A Delsarte–Yudin test of the axes through an eigenspace embedding of the Johnson graph J(9, 4) as a ground state of 1/(r² + 1) on ℝP²⁶

N = 126 undirected axes in ℝ²⁷ act as classical particles. Two at an angle θ have the distance r = sin θ. The energy E sums 1/(r² + 1) over all 7875 pairs, and E₀ is its minimum. The candidate is the axes through the vertices of the Johnson graph J(9, 4), which is distance-regular with intersection array {20, 12, 6, 2; 1, 4, 9, 16}, projected on the eigenspace 4 of its adjacency matrix and normalized.

Bounds are rounded outwards (lower ones down, upper ones up). Unlike other decimals, differences from a bound (also as percentages) use its printed value, and shares of the slack are rounded so that they add up.

A vertex has 20, 60, 40, 5 others at graph distances 1, 2, 3, 4. The eigenvalue equation for the inner products t_i at distance i reads 20t₁ = 4, 1 + 7t₁ + 12t₂ = 4t₁, 4t₁ + 10t₂ + 6t₃ = 4t₂, 9t₂ + 9t₃ + 2t₄ = 4t₃, so they are 1/5, −2/15, 0, 3/5. Their squares sum to 14/3 over all vertices, which confirms the dimension 126/(14/3) = 27. For axes these inner products are squared.

With t = cos²θ, a pair has f(t) = 1/(2 − t). The zonal polynomials of ℝP²⁶ are P₁ = (27t − 1)/26, P₂ = (899t² − 174t + 3)/728, P₃ = (2387t³ − 1023t² + 93t − 1)/1456, … Decimals are calculated from unrounded values, and then rounded.
t | partners n | f | P₁ | P₂ | P₃
0 | 40 | 1/2 | −1/26 | 3/728 | −1/1456
4/225 | 60 | 225/446 | −1/50 | 743/2835000 | 0.00023587
1/25 | 20 | 25/49 | 1/325 | −197/56875 | 1207/1421875
9/25 | 5 | 25/41 | 109/325 | 4443/56875 | 11003/1421875
So E/N = ½ Σ n f = 28458265/896014. The candidate's structure factors S_k = 1 + Σ n P_k are S₁ = 0, S₂ = 922529/614250, S₃ = 1.0423, so it's a 1-design. Any configuration's S_k are sums of squares, and for h = Σ c_k P_k,
2E/N = 126c₀ − h(1) + Σ n (f − h) + Σ_(k≥1) c_k S_k.
A bound needs h ≤ f and c₁, c₂, … ≥ 0.

Interpolating f at its own 0, 4/225, 4/225, 1/25, 1/25, 9/25, 9/25 gives Newton coefficients 1/2, 225/892, 50625/397832, 0.0649246, 0.03312479, 0.02019804, 0.01231588, and h = 0.5097815 + 0.2671033 P₁ + 0.128006 P₂ + 0.05681572 P₃ + 0.02340762 P₄ + 0.008442551 P₅ + 0.001958035 P₆. It proves E₀/N ≥ 31.6184, and misses the candidate by (c₂S₂ + c₃S₃ + c₄S₄ + c₅S₅ + c₆S₆)/2 ≈ 0.14.

With S₁ = 0 the 125 partners have the mean t = 11/375, so Jensen's inequality suggests a tangent nearby. At t = 1/30, f = 30/59 and f′ = 900/3481, so the tangent is h = 5320/10443 + (2600/10443) P₁. The slack f − h = (900/3481)(t − 1/30)²/(2 − t) is nonnegative on [0, 1). Hence E₀/N ≥ (126c₀ − h(1))/2 = (126 × 5320/10443 − 2640/3481)/2, and
31.7150 ≤ E₀/N ≤ 31.7610.

These bounds differ by 0.0460, which is 46% of the 0.100 saved over random positions. Of the slack, 6.2% comes from t = 0, 2.1% from t = 4/225, 0.1% from t = 1/25 and 91.6% from t = 9/25. The candidate is not a ground state: numerical descent reaches a verified E/N ≤ 31.7167, which is below the candidate's E/N by 0.0443, or 96% of the gap. So 31.7150 ≤ E₀/N ≤ 31.7167.